Temple's inequality for a particle on the 4-sphere

(a) A particle on the unit 4-sphere has H = −∇² + V with V = 6 cos θ − 2 cos³θ (ħ²/2m = 1), where θ is the angle from a pole. E₀ is its lowest energy. Enclose E₀ from the mean and variance of H in simple states, with a proved bound on the next level.
(b) As in (a), with V = 6 cos θ − 4 cos³θ.
(c) As in (a), with V = 6 cos θ − 6 cos³θ.

Bounds are rounded outwards (lower ones down, upper ones up), and energy variances are rounded up. Gaps and percentages come from the rounded numbers as printed.

(a) The ground state has no node, so work among functions of θ alone. Here ∇²ψ = ψ″ + 3ψ′ cot θ, with weight sin³θ. With c = cos θ ∈ [−1, 1], V = 6c − 2c³.

Let E₁ be the next level in this sector. Without V, level n is n(n + 3). Since
  V + 4 = −2c³ + 6c + 4 = (c + 1)²(4 − 2c) ≥ 0
min–max gives E₁ ≥ 4 − 4 = 0.

If E₁ ≥ ρ, then (H − E₀)(H − ρ) ≥ 0, so a state of mean energy η < ρ and variance σ² gives Temple's bounds η − σ²/(ρ − η) ≤ E₀ ≤ η. Take ρ = 0.

For ψ = 1 − c, (H + 1)ψ = 2c⁴ − 2c³ − 6c² + c + 1. Averaging over the normalized measure, ⟨cⁿ⁺²⟩/⟨cⁿ⟩ = (n + 1)/(n + 5) and odd moments vanish, so ⟨c²⟩ = 1/5, ⟨c⁴⟩ = 3/35, ⟨c⁶⟩ = 1/21 and ⟨c⁸⟩ = 1/33. Then
  ‖ψ‖² = ⟨c² − 2c + 1⟩ = 1/5 + 1 = 6/5
  (ψ, (H + 1)ψ) = ⟨−2c⁵ + 4c⁴ + 4c³ − 7c² + 1⟩ = 12/35 − 7/5 + 1 = −2/35
  ‖(H + 1)ψ‖² = ⟨4c⁸ − 8c⁷ − 20c⁶ + 28c⁵ + 36c⁴ − 16c³ − 11c² + 2c + 1⟩ = 4/33 − 20/21 + 108/35 − 11/5 + 1 = 58/55
so η = −1 + (−2/35)/(6/5) = −22/21 and σ² = (58/55)/(6/5) − (1/21)² = 4252/4851. Thus E₀ ≥ −22/21 − (4252/4851)/(22/21) = −228/121 > −1.8843.

For ψ = 1 − 7c/6 + c²/2, (H + 1)ψ = −c⁵ + 7c⁴/3 + c³ − 3c²/2 + c/6. With ⟨c¹⁰⟩ = 3/143 as well,
  ‖ψ‖² = ⟨c⁴/4 − 7c³/6 + 85c²/36 − 7c/3 + 1⟩ = 3/140 + 17/36 + 1 = 941/630
  (ψ, (H + 1)ψ) = ⟨−c⁷/2 + 7c⁶/3 − 29c⁵/9 + 5c⁴/12 + 17c³/6 − 61c²/36 + c/6⟩ = 1/9 + 1/28 − 61/180 = −121/630
  ‖(H + 1)ψ‖² = ⟨c¹⁰ − 14c⁹/3 + 31c⁸/9 + 23c⁷/3 − 19c⁶/3 − 20c⁵/9 + 31c⁴/12 − c³/2 + c²/36⟩ = 3/143 + 31/297 − 19/63 + 31/140 + 1/180 = 1247/24570
so η = −1 + (−121/630)/(941/630) = −1062/941 and σ² = (1247/24570)/(941/630) − (121/941)² < 0.0175. Thus E₀ ≥ −1062/941 − 0.0175/(1062/941) > −1.1441.

So −1.1441 ≤ E₀ ≤ −1.1285, a gap of 0.54% of the zero-point energy (2.87). Numerically (uncertified) E₀ ≈ −1.13008. On the same scale the lower bounds −1.8843 and −1.1441 miss it by 26% and 0.49%, and the upper bounds −1.0476 and −1.1285 by 2.9% and 0.055%. With the numerical E₁ ≈ 4.287 for ρ, the last state would give about −1.13182 (uncertified).

(b) With c = cos θ ∈ [−1, 1], V = 6c − 4c³.

Without V, level n is n(n + 3). Since
  V + 17/6 = −4c³ + 6c + 17/6 = (c + 7/10)²(197/40 − 4c) + (27/40)(c + 71/90)² ≥ 0
min–max gives E₁ ≥ 4 − 17/6 = 7/6.

Take ρ = 7/6.

For ψ = 1 − c, (H + 1)ψ = 4c⁴ − 4c³ − 6c² + c + 1. Averaging over the normalized measure, ⟨cⁿ⁺²⟩/⟨cⁿ⟩ = (n + 1)/(n + 5) and odd moments vanish, so ⟨c²⟩ = 1/5, ⟨c⁴⟩ = 3/35, ⟨c⁶⟩ = 1/21 and ⟨c⁸⟩ = 1/33. Then
  ‖ψ‖² = ⟨c² − 2c + 1⟩ = 1/5 + 1 = 6/5
  (ψ, (H + 1)ψ) = ⟨−4c⁵ + 8c⁴ + 2c³ − 7c² + 1⟩ = 24/35 − 7/5 + 1 = 2/7
  ‖(H + 1)ψ‖² = ⟨16c⁸ − 32c⁷ − 32c⁶ + 56c⁵ + 36c⁴ − 20c³ − 11c² + 2c + 1⟩ = 16/33 − 32/21 + 108/35 − 11/5 + 1 = 326/385
so η = −1 + (2/7)/(6/5) = −16/21 and σ² = (326/385)/(6/5) − (5/21)² = 3148/4851. Thus E₀ ≥ −16/21 − (3148/4851)/(7/6 + 16/21) = −2936/2673 > −1.0984.

For ψ = 1 − c + c²/3, (H + 1)ψ = −4c⁵/3 + 4c⁴ − 2c³ − 7c²/3 + c + 1/3. With ⟨c¹⁰⟩ = 3/143 as well,
  ‖ψ‖² = ⟨c⁴/9 − 2c³/3 + 5c²/3 − 2c + 1⟩ = 1/105 + 1/3 + 1 = 47/35
  (ψ, (H + 1)ψ) = ⟨−4c⁷/9 + 8c⁶/3 − 6c⁵ + 47c⁴/9 + 2c³/3 − 29c²/9 + 2c/3 + 1/3⟩ = 8/63 + 47/105 − 29/45 + 1/3 = 83/315
  ‖(H + 1)ψ‖² = ⟨16c¹⁰/9 − 32c⁹/3 + 64c⁸/3 − 88c⁷/9 − 52c⁶/3 + 148c⁵/9 + 37c⁴/9 − 6c³ − 5c²/9 + 2c/3 + 1/9⟩ = 16/429 + 64/99 − 52/63 + 37/105 − 1/9 + 1/9 = 863/4095
so η = −1 + (83/315)/(47/35) = −340/423 and σ² = (863/4095)/(47/35) − (83/423)² < 0.119. Thus E₀ ≥ −340/423 − 0.119/(7/6 + 340/423) > −0.8642.

So −0.8642 ≤ E₀ ≤ −0.8037, a gap of 3.0% of the zero-point energy (2.02). Numerically (uncertified) E₀ ≈ −0.81019. On the same scale the lower bounds −1.0984 and −0.8642 miss it by 14% and 2.7%, and the upper bounds −0.7619 and −0.8037 by 2.4% and 0.32%. With the numerical E₁ ≈ 4.357 for ρ, the last state would give about −0.82684 (uncertified).

(c) With c = cos θ ∈ [−1, 1], V = 6c − 6c³.

Without V, level n is n(n + 3). Since
  V + 7/3 = −6c³ + 6c + 7/3 = (c + 7/12)²(383/56 − 6c) + (9/56)(c + 7/36)² ≥ 0
min–max gives E₁ ≥ 4 − 7/3 = 5/3.

Take ρ = 5/3.

For ψ = 1 − c, Hψ = 6c⁴ − 6c³ − 6c² + 2c. Averaging over the normalized measure, ⟨cⁿ⁺²⟩/⟨cⁿ⟩ = (n + 1)/(n + 5) and odd moments vanish, so ⟨c²⟩ = 1/5, ⟨c⁴⟩ = 3/35, ⟨c⁶⟩ = 1/21 and ⟨c⁸⟩ = 1/33. Then
  ‖ψ‖² = ⟨c² − 2c + 1⟩ = 1/5 + 1 = 6/5
  (ψ, Hψ) = ⟨−6c⁵ + 12c⁴ − 8c² + 2c⟩ = 36/35 − 8/5 = −4/7
  ‖Hψ‖² = ⟨36c⁸ − 72c⁷ − 36c⁶ + 96c⁵ + 12c⁴ − 24c³ + 4c²⟩ = 12/11 − 12/7 + 36/35 + 4/5 = 464/385
so η = (−4/7)/(6/5) = −10/21 and σ² = (464/385)/(6/5) − (10/21)² = 3772/4851. Thus E₀ ≥ −10/21 − (3772/4851)/(5/3 + 10/21) = −1246/1485 > −0.84.

So −0.84 ≤ E₀ ≤ −0.47, a gap of 21% of the zero-point energy (1.76). Numerically (uncertified) E₀ ≈ −0.549. On the same scale the lower bound misses it by 17%, and the upper by 4.5%. With the numerical E₁ ≈ 4.349 for ρ, this state would give about −0.637 (uncertified).